Raising a lower bound one operator at a time: 6 electrons in 5 orbitals of the ethylenechloronium ion with its C2–H6 and C2–H7 bonds stretched to 2.20 Å

The ethylenechloronium ion (C₂H₄Cl⁺, SMILES C1C[Cl+]1, with its heavy atoms numbered from the left), with its C2–H6 and C2–H7 bonds stretched from 1.09 to 2.20 Å. We keep 6 electrons in 5 atom-centred combinations of RHF/6-31G orbitals, and freeze the other 26. They are 1 = pz(C2), 2 = s(H6), 3 = s(H7), 4 = sp(C2), 5 = p(Cl).

Let a_p and b_p remove an up and a down electron from orbital p, and E_pq = a_p†a_q + b_p†b_q. Then H = Σ h_pq E_pq + ½ Σ (pq|rs) (E_pq E_rs − δ_qr E_ps) is defined by these rounded integrals, with h_pq = h_qp and (pq|rs) = (qp|rs) = (rs|pq). Any others are set to zero. That can drop small repulsion integrals, apart from their mean field, which we add to h. With that and the rounding, this H is only a model of the active space. Energies are in millihartree.
h11 = −2364, h22 = −1665, h33 = −1665, h44 = −2631, h55 = −2238, h12 = −32, h13 = 32, h23 = −7, h24 = −57, h25 = −1, h34 = −57, h35 = −1, h45 = 120
(11|11) = 598, (11|22) = 251, (11|33) = 251, (11|44) = 562, (11|55) = 302, (22|22) = 655, (22|33) = 144, (22|44) = 263, (22|55) = 169, (33|33) = 655, (33|44) = 263, (33|55) = 169, (44|44) = 665, (44|55) = 288, (55|55) = 489
(12|12) = 4, (13|13) = 4, (14|14) = 97, (15|15) = 5, (24|24) = 3, (34|34) = 3, (45|45) = 12
(11|12) = −15, (11|13) = 15, (11|24) = −2, (11|34) = −2, (11|45) = −10, (22|12) = −2, (22|13) = 3, (22|14) = 41, (22|15) = −2, (22|23) = 3, (22|24) = −11, (22|25) = −4, (33|12) = −3, (33|13) = 2, (33|14) = −41, (33|15) = 2, (33|23) = 3, (33|34) = −11, (33|35) = −4, (44|12) = −11, (44|13) = 11, (44|24) = −7, (44|34) = −7, (55|12) = −6, (55|13) = 6, (55|45) = −11
(12|14) = 6, (12|24) = 2, (13|14) = 6, (13|34) = −2, (14|15) = −8, (14|24) = −2, (14|34) = 2

E₀ is the lowest energy of this finite-basis H for N↑ = 3 up and N↓ = 3 down electrons. Write u_p = a_p†a_p and d_p = b_p†b_p for the occupations. ⟨H⟩ is linear in the moments, the expectation values of normal-ordered products, which make up the reduced density matrices (RDMs). As H is real, we can take the state to be real, so that a product and its adjoint have the same moment. We also average every state over exchanging up and down, so that ⟨d1⟩ = ⟨u1⟩ and so on. Minimizing ⟨H⟩ over all values of the moments that meet a chosen set of necessary conditions is a semidefinite program, and gives a lower bound (the variational 2-RDM method, or bootstrap).

The N-representability conditions that we impose are:
- Sum rules: ⟨(N↑ − 3)X⟩ = ⟨(N↓ − 3)X⟩ = 0, where X is 1, a_p†a_q or b_p†b_q.
- Box bounds: a product of occupations has a moment between 0 and 1, and any other moment is within ±0.5.
- ⟨A†A⟩ ≥ 0 for each single operator A that is a product of one or two creators or annihilators.
- The square O†O has ⟨O†O⟩ ≥ 0 for every real combination O of the operators in a chosen basis, so that their moment matrix ⟨A†B⟩ is positive semidefinite. It has a block for each way of changing N↑ and N↓, up to exchanging them: a†a (with b†b and 1), a†b, aa, ba, a†a†, a†b†, a and a†. Complete blocks give the P (pair), Q (hole pair) and G (particle–hole) conditions.

This H is small enough to diagonalize, so we do that first. To make a trial state, we take the main kets of the exact lowest state, and optimize and round their amplitudes. This trial state, which we don't normalize, gives an upper bound. In its kets, pq creates the singlet pair a_p†b_q† + a_q†b_p†, and pp creates a_p†b_p†.
ψ = 50|23 44 55⟩ − 46|12 34 55⟩ − 35|12 44 55⟩ + 35|13 44 55⟩ − 23|14 23 55⟩ − 22|11 44 55⟩ − 18|11 24 55⟩ − 18|11 34 55⟩ − 14|11 23 55⟩ − 13|12 35 44⟩ − 13|22 34 55⟩ − 13|24 33 55⟩ − 10|22 44 55⟩ − 10|33 44 55⟩ − 7|12 33 55⟩ + 7|13 22 55⟩ + 7|14 22 55⟩ − 7|14 33 55⟩ − 7|15 23 44⟩ − 4|11 25 44⟩ − 4|11 35 44⟩ − 4|22 35 44⟩ − 4|25 33 44⟩ − 3|11 22 55⟩ − 3|11 33 55⟩ − 3|22 33 55⟩ + 2|11 23 45⟩ + 2|12 33 45⟩ − 2|13 22 45⟩
Its energy is U ≈ −9066.471, and its correlation energy, counted from the determinant of its most occupied natural orbitals, is 112. The orbitals hold 0.82, 0.85, 0.85, 1.52 and 1.97 electrons, each rounded separately. By the gap we mean U minus the lower bound, and by a gain or loss a rise or fall of the lower bound. We also solve with complete blocks beforehand, and use that bound and E₀ to judge our progress and decide when to stop.

We start with the operators that come nearest to annihilating ψ, those whose ⟨A†A⟩ in ψ is under 0.7 times its average over all states with this number and spin:
Block a†a: u1, a4†a1, a4†a2, a4†a3, a5†a1, a5†a2, a5†a3, a5†a4, d1, b4†b1, b4†b2, b4†b3, b5†b1, b5†b2, b5†b3, b5†b4
Block a†b: a4†b1, a4†b2, a4†b3, a5†b1, a5†b2, a5†b3, a5†b4, a5†b5
Block aa: a2a1, a3a1, a3a2
Block ba: b1a1, b2a1, b3a1, b4a1, b1a2, b2a2, b3a2, b1a3, b2a3, b3a3, b1a4
Block a†a†: all but a1†a2†, a1†a3†, a1†a4† and a2†a3†
Block a†b†: a1†b4†, a1†b5†, a2†b5†, a3†b5†, a4†b1†, a4†b4†, a4†b5†, a5†b1†, a5†b2†, a5†b3†, a5†b4†, a5†b5†
Block a: a1
Block a†: a4†, a5†
The bound is then −10038.

At each step we look for single operators or small groups that would rule out the current minimizer, and shortlist them, mainly by cheap estimates that use ψ. We try each candidate by solving again, and keep the one that raises the bound most per operator. Those that we show or work through are picked afterwards: the winner, and a sample that favours large gains and violations. Choices are made before rounding, and ties or very near ties are broken arbitrarily. Gains, losses and computed bounds follow from the rounded gaps, so a very small gain or loss shows as zero. Moments, matrix entries, weights and other diagnostics are each rounded from unrounded values, so they can disagree in the last digits, or show as zero when small. Numbers are computed in floating point unless they are called proved. Proved bounds are rounded outwards, and the windows between them come from the printed numbers, as do percentages. By the minimizer we mean the optimal moments, taken near their analytic centre if they aren't unique.

The dual solution is a certificate: it writes ⟨H⟩ as the bound plus nonnegative terms, such as weighted squares. A term's slack is its value in ψ, so the slacks add up to the gap and show where the bound, or ψ, falls short. In a tight certificate, an operator's square can therefore have a large weight only if the operator nearly annihilates ψ. A certificate's split into squares isn't unique, so squares that we quote in different places can come from different splits.

Step 1. The gap is 972. We try 32 candidates, and show 9.
Slack in each block or other part of the certificate, leaving out any that rounds to zero: box bounds 787, single operators 110, a†a 10, a†b 1, ba 48, a†b† 16.
(a) The minimizer has ⟨u3a1†a5⟩ = −0.5 (0.03 in ψ; coefficient 8 in ⟨H⟩, counting every term with this moment), ⟨d3a1†a5⟩ = −0.5 (−0.02 in ψ; coefficient 8 in ⟨H⟩), ⟨u1⟩ = 0.57, ⟨u3⟩ = 0.50, ⟨u1u5⟩ = 0.52 and ⟨a1†b5†b1a5⟩ = −0.04. For O = a5†a1 + d3 + b5†b1,
⟨O†O⟩ = 2[⟨u1⟩ − ⟨u1u5⟩] + ⟨u3⟩ + 2⟨d3a1†a5⟩ + 2⟨a1†b5†b1a5⟩ + 2⟨u3a1†a5⟩ = 0.10 + 0.50 − 1.00 − 0.08 − 1.00 = −1.48, against 0.44 in ψ.
Adding d3 would constrain ⟨d3a1†a4⟩, ⟨u3a1†a4⟩, ⟨d3a3†a4⟩, ⟨d3a3†a5⟩ and 2 more, whose box-bound terms have slack 93 + 60 + 19 + 8 + 8 = 188. It gains 133.
(b) The minimizer has ⟨d2a1†a5⟩ = 0.5 (0.02 in ψ; coefficient −8 in ⟨H⟩), ⟨u2⟩ = 0.50, ⟨u1d2⟩ = 0.46 and ⟨u2d5⟩ = 0.44. For O = a1†b2 + a5†b2,
⟨O†O⟩ = [⟨u2⟩ − ⟨u1d2⟩] + [⟨u2⟩ − ⟨u2d5⟩] − 2⟨d2a1†a5⟩ = 0.04 + 0.06 − 1.00 = −0.90, against 0.16 in ψ.
Adding a1†b2 would constrain ⟨d2a1†a4⟩, ⟨a1†b1†b4a2⟩ and ⟨d2a1†a5⟩, whose box-bound terms have slack 93 + 13 + 4 = 110. It gains 137.
(c) The minimizer has ⟨d2a2†a4⟩ = 0.5 (0.07 in ψ; coefficient −44 in ⟨H⟩), ⟨a1†b1†b4a2⟩ = −0.5 (0.03 in ψ; coefficient 24 in ⟨H⟩), ⟨u1d1⟩ = 0.14, ⟨u2d2⟩ = 0.00, ⟨u2d4⟩ = 0.44 and ⟨a1†b1†b2a2⟩ = 0.02. For O = b2a2 − b4a2 − 0.8 b1a1,
⟨O†O⟩ = ⟨u2d2⟩ + ⟨u2d4⟩ + 0.64⟨u1d1⟩ − 2⟨d2a2†a4⟩ − 1.6⟨a1†b1†b2a2⟩ + 1.6⟨a1†b1†b4a2⟩ = 0.00 + 0.44 + 0.09 − 1.00 − 0.03 − 0.80 = −1.30, against 0.31 in ψ.
Adding b4a2 would constrain ⟨d2a1†a4⟩, ⟨d4a1†a2⟩, ⟨d2a2†a4⟩, ⟨a1†b1†b4a2⟩ and ⟨a1†b2†b4a2⟩, whose box-bound terms have slack 93 + 32 + 19 + 13 + 5 = 162. It gains 99.
Gains from other candidates: a1†a4, u2 and d2 → 307; u2 → 133; u3 → 133; u5, b1†b3 and d4 → 249; b4a4 → 91; a1†b1† → 115.
We keep a1†b2, which moves an electron from s(H6) to pz(C2) and flips its spin. The new certificate has a1†b2 in the square of a1†b2 − 0.93 a4†b2 − 0.07 a4†b1 + 0.06 a5†b4 + …, with weight 172, and its cross terms with a1†b2 supply all of the coefficient 24 of ⟨a1†b1†b4a2⟩ in ⟨H⟩.

In tables, O combines the new operators, and perhaps some already in the basis, so that its square has a negative average at the minimizer.

Step 2. The gap is 835. We try 31 candidates, and show 7.
The off-diagonal moments that lower the minimizer's energy most, relative to ψ, are ⟨d3a1†a4⟩ = 0.5 (−0.07 in ψ; coefficient −164 in ⟨H⟩), ⟨a1†b1†b4a4⟩ = −0.5 (−0.07 in ψ; coefficient 194 in ⟨H⟩) and ⟨a3†a4⟩ = 0.5 (0.23 in ψ; coefficient −228 in ⟨H⟩).
The minimizer has ⟨u3a1†a5⟩ = −0.5 (0.03 in ψ; coefficient 8 in ⟨H⟩), ⟨u3a1†a4⟩ = 0.5 (0.11 in ψ; coefficient −156 in ⟨H⟩), ⟨u3⟩ = 0.50, ⟨u1u3⟩ = 0.31, ⟨u3u4⟩ = 0.20, ⟨u3u5⟩ = 0.40 and ⟨u3a4†a5⟩ = −0.17. For O = b1†b3 − 0.9 b5†b3 + 0.7 b4†b3,
⟨O†O⟩ = [⟨u3⟩ − ⟨u1u3⟩] + 0.81[⟨u3⟩ − ⟨u3u5⟩] + 0.49[⟨u3⟩ − ⟨u3u4⟩] + 1.8⟨u3a1†a5⟩ − 1.4⟨u3a1†a4⟩ + 1.26⟨u3a4†a5⟩ = 0.19 + 0.08 + 0.15 − 0.90 − 0.70 − 0.21 = −1.39, against 0.29 in ψ.
Adding b1†b3 would constrain ⟨u3a1†a4⟩, ⟨a1†b1†b4a3⟩, ⟨u3a1†a5⟩, ⟨a1†b3†b4a3⟩ and ⟨a1†a3⟩, whose box-bound terms have slack 121 + 13 + 6 + 5 + 4 = 149. It gains 127.
Other candidates:
add | O | ⟨O†O⟩ | in ψ | gain
u3 | u3 + a5†a1 − 0.9 b5†b3 | −1.2 | 0.46 | 107
u4 | u4 + a5†a1 − 0.9 a5†a3 | −1.2 | 0.68 | 131
b3a4 | b3a3 − b3a4 − 0.8 b1a1 | −1.4 | 0.31 | 79
b4a4 | b4a4 + 0.8 b2a2 + 0.8 b3a3 | −1.5 | 0.69 | 69
a1†b1† | a1†b1† + a4†b4† | −1.0 | 0.19 | 109
a2†, a3† | a5† + 0.6 a2† + 0.6 a3† | −0.91 | 0.36 | 24
We keep u4, which counts the up electrons in sp(C2).

Step 3. The gap is 704. We try 30 candidates, and show 11.
(a) The minimizer has ⟨a1†b1†b5a4⟩ = 0.5 (−0.01 in ψ; coefficient −32 in ⟨H⟩), ⟨u1⟩ = 0.53, ⟨u4⟩ = 0.58, ⟨u1d4⟩ = 0.38 and ⟨u1d5⟩ = 0.46. For O = a5†b1 + 0.9 a1†b4,
⟨O†O⟩ = [⟨u1⟩ − ⟨u1d5⟩] + 0.81[⟨u4⟩ − ⟨u1d4⟩] − 1.8⟨a1†b1†b5a4⟩ = 0.07 + 0.16 − 0.90 = −0.67, against 0.44 in ψ.
Adding a1†b4 would constrain ⟨a1†b1†b4a4⟩, ⟨a1†b1†b5a4⟩, ⟨a1†b2†b4a4⟩ and ⟨a1†b3†b4a4⟩, whose box-bound terms have slack 84 + 16 + 4 + 4 = 108. It gains 61.
(b) The minimizer has ⟨d3a3†a5⟩ = 0.5 (0.02 in ψ; coefficient −16 in ⟨H⟩), ⟨u3a1†a5⟩ = −0.5 (0.03 in ψ; coefficient 8 in ⟨H⟩), ⟨u3⟩ = 0.50, ⟨u1u5⟩ = 0.44, ⟨u3u5⟩ = 0.43 and ⟨a1†b5†b3a5⟩ = 0.01. For O = a5†a3 − d3 − 0.9 b5†b1,
⟨O†O⟩ = [⟨u3⟩ − ⟨u3u5⟩] + ⟨u3⟩ + 0.81[⟨u1⟩ − ⟨u1u5⟩] − 2⟨d3a3†a5⟩ − 1.8⟨a1†b5†b3a5⟩ + 1.8⟨u3a1†a5⟩ = 0.07 + 0.50 + 0.07 − 1.00 − 0.02 − 0.90 = −1.28, against 0.45 in ψ.
Adding d3 would constrain ⟨u3a1†a4⟩, ⟨d3a3†a4⟩, ⟨u3a1†a5⟩ and ⟨d3a3†a5⟩, whose box-bound terms have slack 121 + 19 + 8 + 8 = 156. It gains 175.
(c) The minimizer has ⟨a2†b2†b4a4⟩ = −0.5 (0.03 in ψ; coefficient 6 in ⟨H⟩), ⟨a3†b3†b4a4⟩ = −0.5 (0.03 in ψ; coefficient 6 in ⟨H⟩), ⟨u4d4⟩ = 0.25 (0.55 in ψ), ⟨u2d2⟩ = 0.00, ⟨u3d3⟩ = 0.00 and ⟨a2†b2†b3a3⟩ = 0.00. For O = b4a4 + 0.8 b2a2 + 0.8 b3a3,
⟨O†O⟩ = ⟨u4d4⟩ + 0.64⟨u2d2⟩ + 0.64⟨u3d3⟩ + 1.6⟨a2†b2†b4a4⟩ + 1.6⟨a3†b3†b4a4⟩ + 1.28⟨a2†b2†b3a3⟩ = 0.25 + 0.00 + 0.00 − 0.80 − 0.80 + 0.00 = −1.35, against 0.69 in ψ.
Adding b4a4 would constrain ⟨a1†b1†b4a4⟩, ⟨a1†b2†b4a4⟩, ⟨a1†b3†b4a4⟩, ⟨a2†b2†b4a4⟩ and ⟨a3†b3†b4a4⟩, whose box-bound terms have slack 84 + 4 + 4 + 3 + 3 = 98. It gains 67.
Gains from other candidates: a1†a3 → 130; u3 → 154; b1†b2 → 81; b2†b1 → 45; d2 → 122; a4a1, a4a2 and a4a3 → 172; b4a3 → 84; a1†b1† → 95.
We keep d3, which counts the down electrons in s(H7).

Step 4. The gap is 529. We try 29 candidates, and show 11.
(a) The minimizer has ⟨a1†b1†b5a4⟩ = 0.5 (−0.01 in ψ; coefficient −32 in ⟨H⟩), ⟨u1⟩ = 0.57, ⟨u4⟩ = 0.57, ⟨u1d4⟩ = 0.29 and ⟨u1d5⟩ = 0.55. For O = a5†b1 + 0.8 a1†b4,
⟨O†O⟩ = [⟨u1⟩ − ⟨u1d5⟩] + 0.64[⟨u4⟩ − ⟨u1d4⟩] − 1.6⟨a1†b1†b5a4⟩ = 0.02 + 0.18 − 0.80 = −0.60, against 0.35 in ψ.
Adding a1†b4 would constrain ⟨a1†b1†b4a4⟩, ⟨a1†b1†b5a4⟩, ⟨a1†b2†b4a4⟩ and ⟨a1†b3†b4a4⟩, whose box-bound terms have slack 84 + 16 + 4 + 4 = 108. It gains 58.
(b) The minimizer has ⟨a1†b3†b4a3⟩ = 0.5 (−0.18 in ψ; coefficient −8 in ⟨H⟩), ⟨u3⟩ = 0.5, ⟨u1u3⟩ = 0.22, ⟨u3u4⟩ = 0.30, ⟨a1†a3⟩ = −0.5 and ⟨d1a3†a4⟩ = 0.08. For O = a1†a3 − 0.9 b4†b3 + 0.6 u1,
⟨O†O⟩ = [⟨u3⟩ − ⟨u1u3⟩] + 0.81[⟨u3⟩ − ⟨u3u4⟩] + 0.36⟨u1⟩ − 1.8⟨a1†b3†b4a3⟩ + 1.2⟨a1†a3⟩ − 1.08⟨d1a3†a4⟩ = 0.28 + 0.16 + 0.21 − 0.90 − 0.60 − 0.09 = −0.94, against 0.53 in ψ.
Adding a1†a3 would constrain ⟨a1†a3⟩, ⟨a1†b1†b4a3⟩ and ⟨a1†b3†b4a3⟩, whose box-bound terms have slack 39 + 13 + 5 = 57. It gains 102.
(c) The minimizer has ⟨a1†b3†b4a4⟩ = −0.5 (−0.01 in ψ; coefficient 8 in ⟨H⟩) and ⟨a1†b2†b4a4⟩ = 0.5 (0.01 in ψ; coefficient −8 in ⟨H⟩). For A = a1†a4, B = b4†b3 and C = b4†b2,
⟨A†A⟩ = ⟨u4⟩ − ⟨u1u4⟩ = 0.43
⟨A†B⟩ = ⟨a1†b3†b4a4⟩ = −0.5, ⟨B†B⟩ = ⟨u3⟩ − ⟨u3u4⟩ = 0.20
⟨A†C⟩ = ⟨a1†b2†b4a4⟩ = 0.5, ⟨B†C⟩ = ⟨a2†a3⟩ − ⟨u4a2†a3⟩ = 0.19, ⟨C†C⟩ = ⟨u2⟩ − ⟨u2u4⟩ = 0.27
So O = A + B − 0.9C has ⟨O†O⟩ = −1.4, against 0.71 in ψ.
Adding a1†a4 would constrain ⟨a1†b1†b4a4⟩, ⟨a1†b1†b5a4⟩, ⟨a1†b2†b4a4⟩ and ⟨a1†b3†b4a4⟩, whose box-bound terms have slack 84 + 16 + 4 + 4 = 108. It gains 86.
Gains from other candidates: a2†a1 → 36; a3†a1 → 45; b1†b2 → 70; b1†b4 → 98; b4a2 → 57; b4a3 → 62; b4a4 → 74; a1†b1† → 100.
We keep a1†a3, which moves an electron from s(H7) to pz(C2). The new certificate has a1†a3 in the square of a1†a3 − 0.78 d3 + 0.77 u1 + 0.48 a4†a3 + …, with weight 123, and its cross terms with a1†a3 supply −119 of the coefficient −156 of ⟨u3a1†a4⟩ in ⟨H⟩.

Step 5. The gap is 427. We try 29 candidates, and show 9.
Terms with most slack, taking at most one from each block: 194(0.5 + ⟨a1†b1†b4a4⟩) has 84; the square of u4 − 0.94 a4†a3 − 0.83 a4†a2 + 0.64 b5†b4 + … with weight 139 has 45.
Off the diagonal, the energy is lowered most by ⟨a1†b1†b4a4⟩ = −0.5 (−0.07 in ψ; coefficient 194 in ⟨H⟩), ⟨a4†a5⟩ = −0.20 (−0.06 in ψ; coefficient 480 in ⟨H⟩) and ⟨d2a1†a4⟩ = −0.16 (0.07 in ψ; coefficient 164 in ⟨H⟩).
add | O | ⟨O†O⟩ | in ψ | gain
u3 | d3 + 0.9 u3 − 0.9 a4†a1 − 0.9 b4†b1 − 0.7 u4 − 0.5 u1 | −0.41 | 0.36 | 25
b1†b2 | b1†b2 + 0.9 a4†a2 − 0.7 u4 | −1.3 | 0.62 | 52
b1†b4 | a5†a1 − b1†b4 − 0.8 a4†a1 | −1.3 | 0.42 | 104
b2†b4 | b2†b4 + 0.8 a4†a2 − 0.7 a4†a1 | −0.80 | 0.66 | 15
a1†b4 | a1†b4 + 0.9 a5†b1 − 0.7 a4†b1 | −1.3 | 0.47 | 69
b4a4 | b4a4 + 0.9 b2a2 + 0.9 b3a3 | −1.5 | 0.71 | 76
a1†a3†, a2†a3† | a1†a3† + a2†a3† | −0.70 | 0.12 | 50
a1†b1† | a1†b1† + a5†b5† | −1.0 | 0.29 | 108
a1†, a2† | a2† + 0.8 a1† + 0.7 a4† | −0.28 | 0.31 | 14
We keep a1†b1†, which puts a pair into pz(C2).

If a square averages to −v at the minimizer, forcing it up to zero should raise the bound by about kv²/2, where k is its stiffness. A new operator often gains more than that, since it allows other squares too. One extra solve gives the stiffness of every square: 1/k = gᵀ(∇²Φ)⁻¹g, where g is the gradient of that average with respect to the independent moments, and Φ = −μ Σ log det is the interior-point solver's barrier, summed over the blocks and scalar inequalities, at the central path's point with μ = gap/200. These estimates can be a poor guide, so we leave them out at steps where box bounds account for much of the gap.

Step 6. The gap is 319. We try 30 candidates, and show 10.
Slack by part: box bounds 76, single operators 67, a†a 98, a†b 23, ba 32, a†a† 4, a†b† 19.
Terms with most slack: the square of a4†a3 − 0.71 d3 + 0.67 a4†a2 − 0.48 u4 + … with weight 124 has 46; the square of a2†b2† with weight 201 has 38; the square of a3†b3† with weight 157 has 29.
Off the diagonal, the energy is lowered most by ⟨d2a1†a4⟩ = −0.17 (0.07 in ψ; coefficient 164 in ⟨H⟩), ⟨d3a1†a4⟩ = 0.16 (−0.07 in ψ; coefficient −164 in ⟨H⟩), ⟨a1†b1†b4a4⟩ = −0.25 (−0.07 in ψ; coefficient 194 in ⟨H⟩) and ⟨a4†a5⟩ = −0.13 (−0.06 in ψ; coefficient 480 in ⟨H⟩).
add | lowest eigenvector of the enlarged matrix | eigenvalue −v | eigenvector's square in ψ | k | kv²/2 | gain
a1†a2 | 0.7 a1†a2 + 0.5 b4†b2 − 0.3 u1 − 0.3 u4 + … | −0.64 | 0.21 | 91 | 19 | 52
u2 | 0.6 u2 − 0.5 d3 + 0.3 b4†b1 + 0.3 a4†a1 + … | −0.35 | 0.089 | 530 | 32 | 46
b1†b2 | 0.7 b1†b2 + 0.5 a4†a2 − 0.4 u4 − 0.3 d1 + … | −0.68 | 0.18 | 93 | 22 | 53
b1†b4 | 0.6 b1†b4 + 0.5 a4†a3 − 0.4 a4†a2 + 0.3 a4†a1 + … | −0.57 | 0.18 | 84 | 14 | 37
d2 | 0.6 d2 + 0.4 b4†b1 − 0.3 a1†a3 − 0.3 u1 + … | −0.20 | 0.091 | 470 | 9 | 21
b3†b4 | 0.6 b3†b4 + 0.5 a4†a3 + 0.5 a4†a1 − 0.2 d3 + … | −0.60 | 0.17 | 61 | 11 | 14
a3†b2 | 0.7 a3†b2 + 0.6 a4†b2 − 0.4 a1†b2 + 0.07 a4†b3 + … | −0.28 | 0.037 | 170 | 7 | 7
b4a2 | 0.7 b4a2 − 0.5 b4a1 + 0.4 b2a1 − 0.3 b3a2 + … | −0.61 | 0.18 | 130 | 24 | 56
b4a4 | 0.6 b4a4 + 0.3 b3a3 + 0.3 b2a2 + 0.3 b3a1 + … | −1.0 | 0.27 | 39 | 20 | 17
a1†, a2† | 0.7 a2† + 0.5 a1† + 0.5 a4† + 0.2 a5† | −0.17 | 0.13 | 1500 | 22 | 20
We keep b4a2, which takes a pair from s(H6) and sp(C2). To see why b4a1 and b4a2 go together, note that b4a1|13 44 55⟩ = b4a2|23 44 55⟩. These kets have amplitudes 35 and 50 in ψ, so they cancel in b4a1 − 0.7 b4a2. Its square averages to 0.14 in ψ, against 0.25 for b4a1 alone. The new certificate has b4a2 in the square of b4a1 − 0.89 b4a2 + 0.4 b2a2 − 0.04 b2a1 + …, with weight 113, and its cross terms with b4a2 supply all of the coefficient 8 of ⟨a1†b2†b4a2⟩ in ⟨H⟩.

Step 7. The gap is 262.8. We try 29 candidates, and show 7.
add | eigenvector | −v | in ψ | k | kv²/2 | gain
a1†a2 | 0.7 a1†a2 − 0.3 u1 + 0.3 a4†a3 − 0.3 d3 + … | −0.32 | 0.18 | 41 | 2.1 | 22.0
u2 | 0.6 u2 − 0.5 d3 + 0.3 a4†a1 + 0.3 b4†b1 + … | −0.34 | 0.090 | 820 | 47 | 57.3
a2†a4 | 0.6 a2†a4 + 0.6 b4†b2 − 0.4 b4†b1 + 0.2 a5†a4 + … | −0.52 | 0.21 | 49 | 6.6 | 7.8
b3†b4 | 0.6 b3†b4 + 0.5 a4†a3 + 0.4 a4†a1 − 0.2 d3 + … | −0.63 | 0.17 | 63 | 13 | 12.4
b4a3 | 0.6 b4a3 − 0.4 b1a1 + 0.4 b4a1 + 0.3 b3a1 + … | −0.29 | 0.055 | 120 | 5.0 | 25.0
b4a4 | 0.7 b4a4 + 0.3 b3a3 + 0.3 b2a2 + 0.3 b3a1 + … | −1.0 | 0.26 | 41 | 21 | 25.7
a2†b2† | 0.7 a2†b2† + 0.6 a4†b4† + 0.2 a2†b5† + 0.2 a5†b2† + … | −0.52 | 0.10 | 45 | 6.1 | 7.5
We keep u2, which counts the up electrons in s(H6). The new certificate has u2 in the square of d3 − 0.9 u2 − 0.49 a4†a1 + 0.45 d1 + …, with weight 121, and its cross terms with u2 supply 107 of the coefficient 156 of ⟨u2a1†a4⟩ in ⟨H⟩.

Step 8. The gap is 205.5. We try 30 candidates, and show 8.
Slack by part: box bounds 14, single operators 23, a†a 95, a†b 18, ba 36, a†a† 3, a†b† 17.
Terms with most slack: the square of u4 + 0.61 u1 + 0.58 b5†b4 − 0.58 d3 + … with weight 171 has 46; the square of b4a1 − 0.68 b4a2 − 0.31 b3a3 + 0.29 b1a4 + … with weight 131 has 25; the square of a2†b2† with weight 112 has 21.
(a) The minimizer has ⟨u1d2⟩ = 0.44 (0.23 in ψ) and ⟨d2a1†a3⟩ = 0.01 (−0.15 in ψ; coefficient 12 in ⟨H⟩). For A = d2, B = u1, C = a1†a3 and D = u4,
⟨A†A⟩ = ⟨u2⟩ = 0.51
⟨A†B⟩ = ⟨u1d2⟩ = 0.44, ⟨B†B⟩ = ⟨u1⟩ = 0.55
⟨A†C⟩ = ⟨d2a1†a3⟩ = 0.01, ⟨B†C⟩ = ⟨a1†a3⟩ = −0.28, ⟨C†C⟩ = ⟨u3⟩ − ⟨u1u3⟩ = 0.30
⟨A†D⟩ = ⟨u2d4⟩ = 0.42, ⟨B†D⟩ = ⟨u1u4⟩ = 0.19, ⟨C†D⟩ = ⟨u4a1†a3⟩ = −0.18, ⟨D†D⟩ = ⟨u4⟩ = 0.57
So O = A − 0.9B − 0.8C − 0.6D has ⟨O†O⟩ = −0.33, against 0.36 in ψ.
Adding d2 would give the enlarged matrix the lowest eigenvalue −0.30, whose eigenvector's square has stiffness 1300, which suggests a gain of 59. It gains 59.7.
(b) The minimizer has ⟨a1†b2†b4a4⟩ = 0.5 (0.01 in ψ; coefficient −8 in ⟨H⟩) and ⟨a1†b3†b4a4⟩ = −0.5 (−0.01 in ψ; coefficient 8 in ⟨H⟩). For A = b1†b4, B = a4†a2 and C = a4†a3,
⟨A†A⟩ = ⟨u4⟩ − ⟨u1u4⟩ = 0.38
⟨A†B⟩ = ⟨a1†b2†b4a4⟩ = 0.5, ⟨B†B⟩ = ⟨u2⟩ − ⟨u2u4⟩ = 0.30
⟨A†C⟩ = ⟨a1†b3†b4a4⟩ = −0.5, ⟨B†C⟩ = ⟨a2†a3⟩ − ⟨u4a2†a3⟩ = 0.14, ⟨C†C⟩ = ⟨u3⟩ − ⟨u3u4⟩ = 0.27
So O = A − 0.8B + 0.8C has ⟨O†O⟩ = −1.0, against 0.63 in ψ.
Adding b1†b4 would give eigenvalue −0.52 and stiffness 91, so we expect 12. It gains 22.9.
Gains from other candidates: b1†b3 → 12.7; b3†b4 → 24.2; d4 → 35.0; b4a4 → 27.0; a1†a2† and a1†a4† → 8.7; a3†b1† → 14.4.
We keep d2, which counts the down electrons in s(H6). The new certificate has d2 in the square of u4 − 0.89 d2 − 0.64 u2 − 0.57 a4†a3 + …, with weight 133.

Step 9. The gap is 145.8. We try 29 candidates, and show 9.
Terms with most slack: the square of u4 − 0.81 a4†a3 − 0.67 d2 − 0.61 u2 + … with weight 145 has 30; the square of b4a1 − 0.77 b4a2 − 0.51 b3a3 + 0.41 b1a4 + … with weight 88 has 24; the square of a4†b4† + 0.64 a1†b1† − 0.07 a4†b5† − 0.07 a5†b4† + … with weight 146 has 9.
Off the diagonal, the energy is lowered most by ⟨a4†a5⟩ = −0.17 (−0.06 in ψ; coefficient 480 in ⟨H⟩), ⟨a3†a4⟩ = 0.38 (0.23 in ψ; coefficient −228 in ⟨H⟩) and ⟨d2a1†a4⟩ = −0.03 (0.07 in ψ; coefficient 164 in ⟨H⟩).
add | eigenvector | −v | in ψ | k | kv²/2 | gain
b3†b4 | 0.6 b3†b4 + 0.5 a4†a3 + 0.4 a4†a1 − 0.3 d3 + … | −0.62 | 0.17 | 91 | 17 | 25.1
a1†b4 | 0.6 a1†b4 − 0.5 a4†b3 + 0.5 a4†b2 − 0.2 a1†b2 + … | −0.51 | 0.18 | 100 | 13 | 7.7
a2†b4 | 0.6 a2†b4 − 0.6 a4†b2 + 0.5 a4†b1 + 0.2 a5†b4 + … | −0.57 | 0.19 | 72 | 12 | 6.8
b4a3 | 0.6 b3a3 − 0.6 b4a3 + 0.3 b4a2 − 0.3 b4a1 + … | −0.31 | 0.074 | 150 | 7.2 | 38.8
b3a4 | 0.6 b3a3 − 0.5 b3a4 − 0.3 b1a3 + 0.2 b4a2 + … | −0.26 | 0.057 | 120 | 4.1 | 39.5
b4a4 | 0.7 b4a4 + 0.3 b2a2 + 0.3 b3a3 + 0.3 b3a1 + … | −1.0 | 0.27 | 56 | 28 | 22.1
a1†a2†, a1†a3† | 0.6 a1†a2† + 0.5 a1†a5† + 0.5 a3†a4† + 0.4 a1†a3† + … | −0.17 | 0.079 | 190 | 2.7 | 5.4
a1†b2† | 0.7 a4†b4† − 0.6 a1†b2† − 0.3 a1†b4† − 0.2 a1†b5† + … | −0.37 | 0.11 | 85 | 5.8 | 7.5
a1†b3† | 0.6 a4†b4† + 0.6 a1†b3† + 0.4 a1†b4† + 0.2 a1†b5† + … | −0.42 | 0.10 | 110 | 10 | 15.0
We keep b3a4, which takes a pair from s(H7) and sp(C2).

Step 10. The gap is 106.3. We try 29 candidates, and show 6.
Slack by part: box bounds 14, a†a 47, a†b 4, ba 29, a†a† 1, a†b† 11.
Terms with most slack: the square of u4 − 0.95 d2 − 0.94 u2 + 0.6 b5†b4 + … with weight 102 has 24; the square of b4a1 − 0.95 b4a2 + 0.55 b2a2 + 0.45 b1a4 + … with weight 94 has 15; the square of a4†b4† + 0.59 a1†b1† + 0.13 a1†b4† + 0.13 a4†b1† + … with weight 157 has 9.
Off the diagonal, the energy is lowered most by ⟨a4†a5⟩ = −0.17 (−0.06 in ψ; coefficient 480 in ⟨H⟩), ⟨d3a1†a4⟩ = 0.04 (−0.07 in ψ; coefficient −164 in ⟨H⟩), ⟨a2†a4⟩ = 0.30 (0.23 in ψ; coefficient −228 in ⟨H⟩) and ⟨d2a1†a4⟩ = −0.02 (0.07 in ψ; coefficient 164 in ⟨H⟩).
add | eigenvector | −v | in ψ | k | kv²/2 | gain
u3 | 0.5 u3 + 0.5 d3 − 0.4 a1†a3 − 0.3 u1 + … | −0.14 | 0.041 | 2600 | 25 | 20.2
b2†b4 | 0.6 b2†b4 + 0.5 a4†a2 − 0.5 a4†a1 − 0.2 d2 + … | −0.59 | 0.18 | 110 | 19 | 13.1
b3†b4 | 0.6 b3†b4 + 0.5 a4†a3 + 0.5 a4†a1 − 0.1 d3 + … | −0.57 | 0.17 | 100 | 16 | 9.2
b4a4 | 0.7 b4a4 + 0.4 b3a3 + 0.4 b2a2 + 0.3 b3a1 + … | −1.0 | 0.24 | 67 | 34 | 16.9
a1†b2† | 0.6 a4†b4† − 0.6 a1†b2† − 0.4 a1†b4† − 0.2 a1†b5† + … | −0.42 | 0.10 | 120 | 11 | 10.5
a2†b2† | 0.7 a2†b2† + 0.7 a4†b4† − 0.1 a1†b4† − 0.1 a4†b1† + … | −0.47 | 0.11 | 67 | 7.4 | 5.7
We keep u3, which counts the up electrons in s(H7).

Step 11. The gap is 86.1. We try 29 candidates, and show 6.
add | eigenvector | −v | in ψ | k | kv²/2 | gain
a1†a4 | 0.6 a1†a4 − 0.5 b4†b2 + 0.5 b4†b3 + 0.2 b4†b1 + … | −0.53 | 0.14 | 160 | 22 | 15.7
b1†b4 | 0.6 b1†b4 + 0.5 a4†a3 − 0.5 a4†a2 + 0.2 a4†a1 + … | −0.53 | 0.15 | 170 | 24 | 16.6
b2†b4 | 0.6 b2†b4 + 0.5 a4†a2 − 0.5 a4†a1 − 0.2 d2 + … | −0.58 | 0.17 | 120 | 20 | 12.6
b4a4 | 0.7 b4a4 + 0.4 b3a3 + 0.4 b2a2 + 0.3 b3a1 + … | −0.94 | 0.22 | 63 | 28 | 17.5
a1†b2† | 0.7 a4†b4† − 0.6 a1†b2† − 0.3 a1†b4† − 0.2 a1†b5† + … | −0.36 | 0.11 | 110 | 7.1 | 6.6
a1†b3†, a2†b2†, a3†b1† | 0.7 a4†b4† + 0.4 a2†b2† + 0.4 a1†b3† + 0.4 a3†b1† + … | −0.73 | 0.19 | 47 | 13 | 12.4
We keep b4a4, which takes a pair from sp(C2). The new certificate has b4a4 in the square of b1a1 − 0.66 b4a2 + 0.59 b4a1 + 0.53 b4a4 + …, with weight 28.

Step 12. The gap is 68.6. We try 29 candidates, and show 12.
Terms with most slack: the square of u4 − 0.89 d2 + 0.67 u1 − 0.56 u2 + … with weight 115 has 17; the square of b4a1 − 0.95 b4a2 + 0.58 b2a2 + 0.49 b1a4 + … with weight 86 has 13.
(a) The minimizer has ⟨a2†a3⟩ = 0.07 (−0.09 in ψ; coefficient −28 in ⟨H⟩) and ⟨a1†a2⟩ = 0.34 (0.27 in ψ; coefficient −128 in ⟨H⟩). For A = u1, B = a1†a2, C = a1†a3 and D = d2,
⟨A†A⟩ = ⟨u1⟩ = 0.46
⟨A†B⟩ = ⟨a1†a2⟩ = 0.342, ⟨B†B⟩ = ⟨u2⟩ − ⟨u1u2⟩ = 0.33
⟨A†C⟩ = ⟨a1†a3⟩ = −0.26, ⟨B†C⟩ = ⟨a2†a3⟩ − ⟨u1a2†a3⟩ = 0.01, ⟨C†C⟩ = ⟨u3⟩ − ⟨u1u3⟩ = 0.36
⟨A†D⟩ = ⟨u1d2⟩ = 0.33, ⟨B†D⟩ = ⟨d2a1†a2⟩ = 0.05, ⟨C†D⟩ = ⟨d2a1†a3⟩ = −0.20, ⟨D†D⟩ = ⟨u2⟩ = 0.47
So O = A − 0.8B + 0.5C − 0.4D has ⟨O†O⟩ = −0.13, against 0.12 in ψ.
Adding a1†a2 would give eigenvalue −0.16 and stiffness 65, so we expect 0.8. It gains 24.6.
(b) The minimizer has ⟨a1†a2⟩ = 0.342 (0.27 in ψ; coefficient −128 in ⟨H⟩), ⟨u2⟩ = 0.471 (0.42 in ψ), ⟨u1⟩ = 0.463, ⟨u4⟩ = 0.701, ⟨u1u4⟩ = 0.292, ⟨u2u4⟩ = 0.228 and ⟨u4a1†a2⟩ = 0.234. For O = a2†a4† + 0.7 a1†a4†,
⟨O†O⟩ = [1 − ⟨u2⟩ − ⟨u4⟩ + ⟨u2u4⟩] + 0.49[1 − ⟨u1⟩ − ⟨u4⟩ + ⟨u1u4⟩] + 1.4[⟨u4a1†a2⟩ − ⟨a1†a2⟩] = 0.056 + 0.063 − 0.151 = −0.032, against 0.025 in ψ.
Adding a1†a4† would give eigenvalue −0.038 and stiffness 1300, so we expect 0.9. It gains 1.9.
Gains from other candidates: a1†a4 → 7.2; a2†a1 and a2†a3 → 7.8; b1†b2 → 19.6; b1†b4 → 9.7; d5 → 2.5; a1†b3, a2†b3 and a3†b2 → 5.4; b2a4 → 3.1; a1†b2† → 7.8; a2†b1† → 7.8; a3†b1† → 3.1.
We keep a1†a2, which moves an electron from s(H6) to pz(C2).

Step 13. The gap is 44.0. We try 30 candidates, and show 8.
Slack by part: a†a 21.5, a†b 0.6, ba 15.5, a†a† 0.5, a†b† 5.9.
Terms with most slack: the square of u1 + 0.96 u4 − 0.65 d3 − 0.64 d2 + … with weight 153 has 11; the square of b3a3 − 0.9 b2a2 − 0.73 b3a4 + 0.7 b4a2 + … with weight 39 has 5.
(a) The minimizer has ⟨u1d4⟩ = 0.193 (0.25 in ψ), ⟨a1†b3†b1a4⟩ = −0.08 (0.02 in ψ; coefficient 24 in ⟨H⟩), ⟨a3†a4⟩ = 0.288 (0.23 in ψ; coefficient −228 in ⟨H⟩), ⟨u1⟩ = 0.425, ⟨u3⟩ = 0.45, ⟨u4⟩ = 0.716, ⟨u1d3⟩ = 0.28, ⟨d1a3†a4⟩ = 0.079 and ⟨a1†b4†b1a4⟩ = −0.035. For O = a4†b1† + 0.6 a1†b4† + 0.5 a3†b1†,
⟨O†O⟩ = 1.36[1 − ⟨u1⟩ − ⟨u4⟩ + ⟨u1d4⟩] + 0.25[1 − ⟨u1⟩ − ⟨u3⟩ + ⟨u1d3⟩] + 1.2⟨a1†b4†b1a4⟩ + [⟨d1a3†a4⟩ − ⟨a3†a4⟩] + 0.6⟨a1†b3†b1a4⟩ = 0.071 + 0.101 − 0.042 − 0.209 − 0.048 = −0.127, against 0.055 in ψ.
Adding a3†b1† would give eigenvalue −0.13 and stiffness 420, so we expect 3.5. It gains 6.1.
(b) The minimizer has ⟨a2†b3†b4a4⟩ = 0.210 (0.05 in ψ; coefficient 0 in ⟨H⟩), ⟨d4a2†a4⟩ = 0.241 (0.19 in ψ; coefficient −28 in ⟨H⟩), ⟨u2⟩ = 0.450, ⟨u2u4⟩ = 0.23, ⟨u2d4⟩ = 0.39, ⟨u3u4⟩ = 0.23 and ⟨d2a3†a4⟩ = 0.14. For O = b4†b2 − 0.6 a3†a4 − 0.6 u4 + 0.6 d2,
⟨O†O⟩ = [⟨u2⟩ − ⟨u2u4⟩] + 0.36[⟨u4⟩ − ⟨u3u4⟩] + 0.36⟨u4⟩ + 0.36⟨u2⟩ − 1.2⟨a2†b3†b4a4⟩ − 1.2⟨d4a2†a4⟩ − 0.72⟨d2a3†a4⟩ − 0.72⟨u2d4⟩ = 0.815 (diagonal) − 0.923 (cross terms) = −0.108, against 0.19 in ψ.
Adding a3†a4 would give eigenvalue −0.12 and stiffness 30, so we expect 0.2. It gains 8.6.
Gains from other candidates: a2†a4 → 8.5; a1†b1, a2†b4 and a3†b4 → 4.7; a2†b4, a3†b4 and a4†b4 → 3.9; b2a4 → 3.3; a1†b2†, a1†b3† and a2†b1† → 12.7; a1†b3† → 6.1.
We keep a3†a4, which moves an electron from sp(C2) to s(H7).

Step 14. The gap is 35.4. We try 30 candidates, and show 9.
Off the diagonal, the energy is lowered most by ⟨a4†a5⟩ = −0.091 (−0.062 in ψ; coefficient 480 in ⟨H⟩), ⟨a2†a4⟩ = 0.266 (0.233 in ψ; coefficient −228 in ⟨H⟩), ⟨a1†b1†b4a4⟩ = −0.10 (−0.07 in ψ; coefficient 194 in ⟨H⟩) and ⟨a3†a4⟩ = 0.260 (0.233 in ψ; coefficient −228 in ⟨H⟩).
add | eigenvector | −v | in ψ | k | kv²/2 | gain
a2†a4 | 0.4 u4 + 0.4 a2†a4 − 0.4 u2 + 0.3 a5†a4 + … | −0.068 | 0.050 | 61 | 0.1 | 6.1
u5 | 0.4 d2 − 0.4 u5 − 0.3 a5†a4 − 0.3 u4 + … | −0.011 | 0.019 | 6800 | 0.4 | 1.1
b1†b4 | 0.4 d2 + 0.4 a4†a1 + 0.3 b4†b1 + 0.3 b1†b4 + … | −0.038 | 0.026 | 210 | 0.2 | 5.0
b2†b1 | 0.5 a4†a1 + 0.5 b2†b1 − 0.4 u3 + 0.3 b4†b1 + … | −0.082 | 0.031 | 20 | 0.1 | 3.8
a1†b1, a2†b1, a3†b4 | 0.6 a4†b3 − 0.5 a2†b1 + 0.3 a4†b2 − 0.3 a1†b1 + … | −0.13 | 0.061 | 150 | 1.3 | 2.1
b2a4 | 0.5 b1a4 − 0.4 b2a4 + 0.3 b4a1 − 0.3 b4a2 + … | −0.054 | 0.043 | 1700 | 2.5 | 3.4
a1†b2† | 0.6 a1†b4† + 0.5 a4†b1† + 0.4 a1†b2† + 0.4 a4†b4† + … | −0.10 | 0.024 | 360 | 1.8 | 3.1
a1†b3†, a2†b1† | 0.6 a1†b4† + 0.6 a4†b1† + 0.4 a2†b1† + 0.4 a1†b3† + … | −0.15 | 0.034 | 49 | 0.6 | 8.6
a2†b1† | 0.6 a4†b1† + 0.5 a1†b4† + 0.4 a2†b1† + 0.4 a4†b4† + … | −0.10 | 0.024 | 360 | 1.8 | 3.1
We keep a2†a4, which moves an electron from sp(C2) to s(H6).

Step 15. The gap is 29.29. We try 29 candidates, and show 6.
Slack by part: a†a 12.9, a†b 0.5, ba 10.9, a†a† 0.1, a†b† 4.9.
Terms with most slack: the square of u4 + 0.95 u1 − 0.69 d3 − 0.69 d2 + … with weight 125 has 6; the square of b3a4 − 0.98 b3a3 − 0.98 b4a2 + 0.94 b2a2 + … with weight 20 has 5.
add | eigenvector | −v | in ψ | k | kv²/2 | gain
a2†a3, b2†b3 | 0.5 b2†b3 + 0.5 a2†a3 − 0.4 a4†a1 − 0.3 b4†b1 + … | −0.17 | 0.078 | 27 | 0.39 | 1.55
a3†a2, b3†b2 | 0.5 b3†b2 + 0.4 a3†a2 + 0.4 b4†b2 + 0.3 a4†a2 + … | −0.16 | 0.076 | 49 | 0.63 | 1.53
b1†b4 | 0.4 b4†b1 + 0.4 a4†a1 − 0.4 d3 + 0.3 b1†b4 + … | −0.025 | 0.017 | 690 | 0.22 | 3.19
b2†b3 | 0.5 b2†b3 − 0.4 a4†a1 + 0.3 a4†a3 + 0.3 b4†b3 + … | −0.085 | 0.050 | 29 | 0.10 | 0.91
a4†b4 | 0.6 a5†b4 + 0.5 a4†b3 + 0.4 a4†b2 − 0.4 a4†b4 + … | −0.021 | 0.011 | 1700 | 0.37 | 0.69
a2†b1† | 0.5 a4†b1† + 0.5 a1†b4† + 0.4 a2†b1† + 0.4 a4†b4† + … | −0.069 | 0.021 | 230 | 0.55 | 2.73
We keep b1†b4, which moves an electron from sp(C2) to pz(C2).

Step 16. The gap is 26.10. We try 29 candidates, and show 7.
Off the diagonal, the energy is lowered most by ⟨a4†a5⟩ = −0.094 (−0.062 in ψ; coefficient 480 in ⟨H⟩), ⟨a3†a4⟩ = 0.249 (0.233 in ψ; coefficient −228 in ⟨H⟩) and ⟨a2†a4⟩ = 0.248 (0.233 in ψ; coefficient −228 in ⟨H⟩).
add | eigenvector | −v | in ψ | k | kv²/2 | gain
a2†a1 | 0.5 a2†a1 + 0.4 b4†b1 − 0.3 u2 − 0.3 b4†b3 + … | −0.081 | 0.030 | 10 | 0.03 | 3.97
b3†b2 | 0.6 b3†b2 + 0.4 b4†b1 + 0.3 b4†b2 + 0.3 a4†a1 + … | −0.10 | 0.067 | 23 | 0.12 | 1.30
a4†b4 | 0.8 a5†b4 − 0.3 a4†b4 − 0.3 a5†b2 − 0.2 a5†b3 + … | −0.022 | 0.0050 | 3800 | 0.92 | 1.32
a4a1, a4a2, a4a3 | 0.5 a4a2 − 0.5 a4a3 − 0.4 a3a1 − 0.4 a2a1 + … | −0.059 | 0.014 | 630 | 1.1 | 0.75
a1†b3† | 0.6 a1†b4† + 0.4 a4†b1† + 0.4 a1†b3† − 0.4 a1†b1† + … | −0.064 | 0.024 | 760 | 1.6 | 3.11
a2†b1† | 0.6 a4†b1† + 0.4 a1†b4† + 0.4 a2†b1† + 0.4 a1†b1† + … | −0.062 | 0.024 | 280 | 0.54 | 3.16
a3†b1† | 0.6 a4†b1† + 0.4 a1†b4† + 0.4 a3†b1† − 0.4 a1†b1† + … | −0.064 | 0.024 | 760 | 1.6 | 3.11
We keep a2†a1, which moves an electron from pz(C2) to s(H6). The new certificate has a2†a1 in the square of u1 − 0.86 u2 − 0.84 d2 + 0.41 a2†a1 + …, with weight 63, and its cross terms with a2†a1 supply −44 of the coefficient −128 of ⟨a1†a2⟩ in ⟨H⟩.

Steps 17 and 18, showing only what we keep:
step | gap | add | O | ⟨O†O⟩ | in ψ | gain
17 | 22.13 | a1†b3† | a1†b4† + 0.7 a4†b1† + 0.4 a1†b3† | −0.066 | 0.041 | 4.04
18 | 18.09 | b1†b2 | (no short one found with round coefficients and a sizeable violation) | – | – | 2.39

With 18 operators added, the bound is −9082.17 and the gap is 15.70. We stop here to keep the program small.

To judge what completing one block would gain, we can add up kv²/2 over the negative eigenvectors that it would have at the last minimizer:
block | lowest eigenvalue | Σ kv²/2 | gain
a†a | −0.13 | 0.35 | 8.93
a†b | −0.12 | 0.25 | 5.01
aa | −0.029 | 0.22 | 0.44
ba | −0.071 | 0.06 | 3.31
a†a† | −0.031 | 0.30 | 0.93
a†b† | −0.10 | 0.13 | 4.85
Completing every block, which gives all of P, Q and G, would leave a gap of 3.69. Adding the T1 and T2 conditions as well, ⟨O†O + OO†⟩ ≥ 0 for every cubic O, would leave 1.222.

To see which of the first 17 choices still matter, we take each out of the final basis in turn:
operators | gain when added | loss if removed now
a1†b2 | 137 | 0.16
u4 | 131 | 77.8
d3 | 175 | 43.5
a1†a3 | 102 | 23.4
a1†b1† | 108 | 16.1
b4a2 | 56 | 7.36
u2 | 57.3 | 10.46
d2 | 59.7 | 33.6
b3a4 | 39.5 | 6.38
u3 | 20.2 | 14.9
b4a4 | 17.5 | 4.44
a1†a2 | 24.6 | 2.91
a3†a4 | 8.6 | 4.51
a2†a4 | 6.1 | 6.53
b1†b4 | 3.19 | 2.69
a2†a1 | 3.97 | 4.89
a1†b3† | 4.04 | 3.41

A cheaper search takes the candidate with the highest score per operator at each step, without trying the others. Let −v be the lowest eigenvalue that the candidate's block would have at the minimizer, and s the average in ψ of that eigenvector's square. From the same start, each score picks up to 13 operators, and stops sooner if it finds no candidate that fits. These are its picks, and the gap after each:
By the violation v: b4a4 → 881; u2 → 739; d3 → 582; a1†b1† → 559; b4a2 → 400; b3a4 → 242.8; u4 → 197.8; a1†a2 → 154.3; a1†a3 → 114.0; d2 → 60.9; b3†b1 → 56.6; a1†b2† → 49.0; a3†b1† → 43.1.
By the relative violation v/(v + s): a4†b4 → 965; a4a3 → 898; a4a2 → 861; a1†b1† → 744; a4a1 → 633; a1†b2† → 585; a1†a4† → 575; a1†a2† → 530; a1†a3† → 516; a2†b2† → 468; u3 → 317; a4†b2† → 252.3; d4 → 197.1.
By their product v²/(v + s): b4a4 → 881; u3 → 739; d2 → 582; a1†b1† → 559; b4a3 → 400; b4a2 → 242.5; d4 → 194.1; b1†b3 → 147.5; a1†a2 → 108.2; u2 → 62.9; a1†b2† → 53.2; a3†b1† → 45.7; a3†b3† → 42.2.
The search above left 35.4 after 13 operators.

The sum-of-squares certificate for the conditions that we chose, rounded to rational numbers and verified in exact arithmetic, proves E₀ ≥ −9082.17. These are some of its main squares:
weight | operator | slack
253 | b3a3 − 0.2 b3a4 + 0.19 b3a1 + 0.1 b1a3 + … | 0.6
224 | b2a2 − 0.3 b4a2 − 0.22 b1a2 + 0.1 b4a1 + … | 0.9
152 | d3 − 0.81 u1 − 0.7 u4 + 0.55 u3 + … | 4.3
136 | u2 + 0.79 d2 − 0.62 u3 + 0.55 a4†a2 + … | 1.9
75 | b4†b1 + 0.68 d2 + 0.68 a4†a3 − 0.57 u4 + … | 1.5
74 | b1a1 − 0.32 b3a4 − 0.31 b1a4 + 0.3 b4a4 + … | 1.0
Note that b2a2|22 34 55⟩ = b1a2|12 34 55⟩. These kets have amplitudes −13 and −46 in ψ, so they cancel in b2a2 − 0.28 b1a2. Its square averages to 0.0095 in ψ, against 0.034 for b2a2 alone.
Note that b1a4|12 44 55⟩ = b3a4|23 44 55⟩. These kets have amplitudes −35 and 50 in ψ, so they cancel in b1a4 + 0.7 b3a4. Its square averages to 0.14 in ψ, against 0.25 for b1a4 alone.

With the trial state, we have proved −9082.17 ≤ E₀ ≤ −9066.47, a window of 15.70, or 14% of ψ's correlation energy. Our earlier diagonalization gave E₀ ≈ −9067.69, so the lower bound is off by 14.48 and the upper by 1.22.